Ground-state bootstrap of an anharmonic well in a magnetic field

A spinless particle of unit mass and charge moves in ℝ², with ħ = 1, in a uniform field B = 4 across the plane. H = ½(p − A)² + V, with A = ½B(−y, x) and
  V = (x² + y²) − 0.5(x² + y²)² + x²y² + 0.5(x² + y²)³.
Bound the ground energy E₀ on both sides.

Bounds, including those on V and trial energies, are rounded outwards (lower ones down, upper ones up). Widths, growth factors and percentages come from the printed numbers, and keep two significant digits.

Expanded,
  H = 0.5p_x² + 0.5p_y² − 2xp_y + 2yp_x + 0.5x⁶ + 1.5x⁴y² + 1.5x²y⁴ + 0.5y⁶ − 0.5x⁴ − 0.5y⁴ + 3x² + 3y².
Means are averaged over the symmetries (x, y) → (−x, −y); y → −y with complex conjugation; (x, y) → (y, −x). The equations of motion are
  i[H, x] = p_x + 2y
  i[H, y] = p_y − 2x
  i[H, p_x] = 2p_y − 3x⁵ − 6x³y² − 3xy⁴ + 2x³ − 6x
  i[H, p_y] = −2p_x − 3x⁴y − 6x²y³ − 3y⁵ + 2y³ − 6y
and stationarity gives
  O = xp_x: ⟨p_x²⟩ + 2⟨xp_y⟩ + 2⟨yp_x⟩ − 3⟨x⁶⟩ − 6⟨x⁴y²⟩ − 3⟨x²y⁴⟩ + 2⟨x⁴⟩ − 6⟨x²⟩ = 0
  O = yp_y: ⟨p_y²⟩ − 2⟨xp_y⟩ − 2⟨yp_x⟩ − 3⟨x⁴y²⟩ − 6⟨x²y⁴⟩ − 3⟨y⁶⟩ + 2⟨y⁴⟩ − 6⟨y²⟩ = 0
No operator lowers the ground energy, so ⟨O†[H, O]⟩ ≥ 0:
  O = x − iy: −⟨xp_y⟩ + ⟨yp_x⟩ + 2⟨x²⟩ + 2⟨y²⟩ + 1 ≥ 0
  O = p_x + ip_y: −2⟨p_x²⟩ − 2⟨p_y²⟩ + 3⟨x⁵p_y⟩ − 3⟨x⁴yp_x⟩ + 6⟨x³y²p_y⟩ − 6⟨x²y³p_x⟩ + 3⟨xy⁴p_y⟩ − 3⟨y⁵p_x⟩ − 2⟨x³p_y⟩ + 2⟨y³p_x⟩ + 6⟨xp_y⟩ − 6⟨yp_x⟩ + 9⟨x⁴⟩ + 18⟨x²y²⟩ + 9⟨y⁴⟩ − 3⟨x²⟩ − 3⟨y²⟩ + 6 ≥ 0
  O = p_x − ip_y: 2⟨p_x²⟩ + 2⟨p_y²⟩ − 3⟨x⁵p_y⟩ + 3⟨x⁴yp_x⟩ − 6⟨x³y²p_y⟩ + 6⟨x²y³p_x⟩ − 3⟨xy⁴p_y⟩ + 3⟨y⁵p_x⟩ + 2⟨x³p_y⟩ − 2⟨y³p_x⟩ − 6⟨xp_y⟩ + 6⟨yp_x⟩ + 9⟨x⁴⟩ + 18⟨x²y²⟩ + 9⟨y⁴⟩ − 3⟨x²⟩ − 3⟨y²⟩ + 6 ≥ 0
  O = p_x − ix: −⟨p_x²⟩ + 2⟨xp_y⟩ − 2⟨yp_x⟩ − 3⟨x⁶⟩ − 6⟨x⁴y²⟩ − 3⟨x²y⁴⟩ + 9.5⟨x⁴⟩ + 9⟨x²y²⟩ + 1.5⟨y⁴⟩ − 9⟨x²⟩ + 3.5 ≥ 0
  O = p_y − iy: −⟨p_y²⟩ + 2⟨xp_y⟩ − 2⟨yp_x⟩ − 3⟨x⁴y²⟩ − 6⟨x²y⁴⟩ − 3⟨y⁶⟩ + 1.5⟨x⁴⟩ + 9⟨x²y²⟩ + 9.5⟨y⁴⟩ − 9⟨y²⟩ + 3.5 ≥ 0
Products of x and p are Weyl-ordered.

The lowest Landau level and V ≥ −0.001, which a sum of squares proves, give E₀ ≥ 1.999. With mixed moments, H equals 2.448 + v†Gv, where the positive pivots of G's Gaussian elimination show that it is a sum of squares:
  v = (p_y, ip_x, iy³, xy², x³, iy, x), G = [0.5, −0.3909, −0.0199, 0, 0, −1.256, −1; −0.3909, 0.5, 0, 0.2799, 0.0719, 1, 1.192; −0.0199, 0, 0.5, −0.0226, −0.0059, −0.25, 0.0072; 0, 0.2799, −0.0226, 1.5, 0.75, 0.026, 0; 0, 0.0719, −0.0059, 0.75, 0.5, 0.0067, −0.25; −1.256, 1, −0.25, 0.026, 0.0067, 3.3396, 2.55; −1, 1.192, 0.0072, 0, −0.25, 2.55, 3.2157], pivots ≈ 0.50, 0.19, 0.50, 1.1, 0.092, 0.0039, 9.8×10⁻⁴
So E₀ ≥ 2.448.

By themselves, squares O†O with O above weight 3 add nothing, since their leading terms can't cancel. They count in the rows that impose both ⟨O†O⟩ ≥ 0 and ⟨O†[H, O]⟩ ≥ 0. The weights are 1 for x and y and 3 for each momentum. The table has the least and greatest ⟨H⟩ that the constraints allow, for all O up to a weight, from exactly checked semidefinite duals. The width between them is relative to E₀ − min V ≈ 2.50.

constraints | free moments | lower | upper | width | seconds
squares only | 9 | 2.455 | none | — | 0.02
both, weight 3 | 11 | 2.455 | 2.74 | 0.11 | 0.06
both, weight 4 | 18 | 2.4945 | 2.544 | 0.020 | 0.1
both, weight 5 | 28 | 2.50183 | 2.5031 | 5.1×10⁻⁴ | 0.2
both, weight 6 | 37 | 2.5019884 | 2.502004 | 6.2×10⁻⁶ | 0.6
both, weight 7 | 52 | 2.50199351 | 2.50199354 | 1.2×10⁻⁸ | 2

A trial state with 46 oscillator states a mode gives E₀ ≤ 2.50199352. With constraints left out at weight 5, each bound's distance from the opposite end of the best interval, [2.50199351, 2.50199352], grows by the factor in brackets:

restriction | lower | upper
momenta appear in no product | 2.488 (×86) | 2.70 (×180)
no O above weight 3 mixes variables | 2.4940 (×49) | 2.528 (×24)
⟨O†[H, O]⟩ ≥ 0 only to weight 4, stationarity kept | 2.50177 (×1.4) | 2.5114 (×8.5)
⟨O†O⟩ only to weight 4 | 2.4954 (×40) | 2.537 (×32)

With ⟨H⟩ at most the trial state's energy, the constraints bound other means, beside uncertified values.

mean of | certified at weight 5 | an optimum with squares only
L = xp_y − yp_x | [0.00027, 0.00075] | 0.0012
x² + y² | [0.37503, 0.37543] | 0.39
(x² + y²)² | [0.26961, 0.27034] | 0.30

The trial states (x + iy)ᵐ exp(−(x² + y²)/4v) have energies
  m = 0: 0.25/v + 6v − 3v² + 24v³ ≤ 2.512 at v = 0.18
  m = 1: 0.5/v − 2 + 12v − 9v² + 96v³ ≤ 3.193 at v = 0.17
At B = 0, weight 5 and a trial state put the ground energy in [1.6395, 1.6407], so the diamagnetic shift is in [0.86129, 0.86250]. Keeping the zero-field state adds B²⟨x² + y²⟩/8 ≈ 1.001, which is 16% above the shift's upper bound. In other fields, at weight 5:

B | E₀ | ⟨xp_y − yp_x⟩
2 | [1.8800, 1.8828] | [−0.0003, 0.0018]
6 | [3.32703, 3.32740] | [0.0003, 0.0010]
8 | [4.239605, 4.239706] | [0.0003, 0.0007]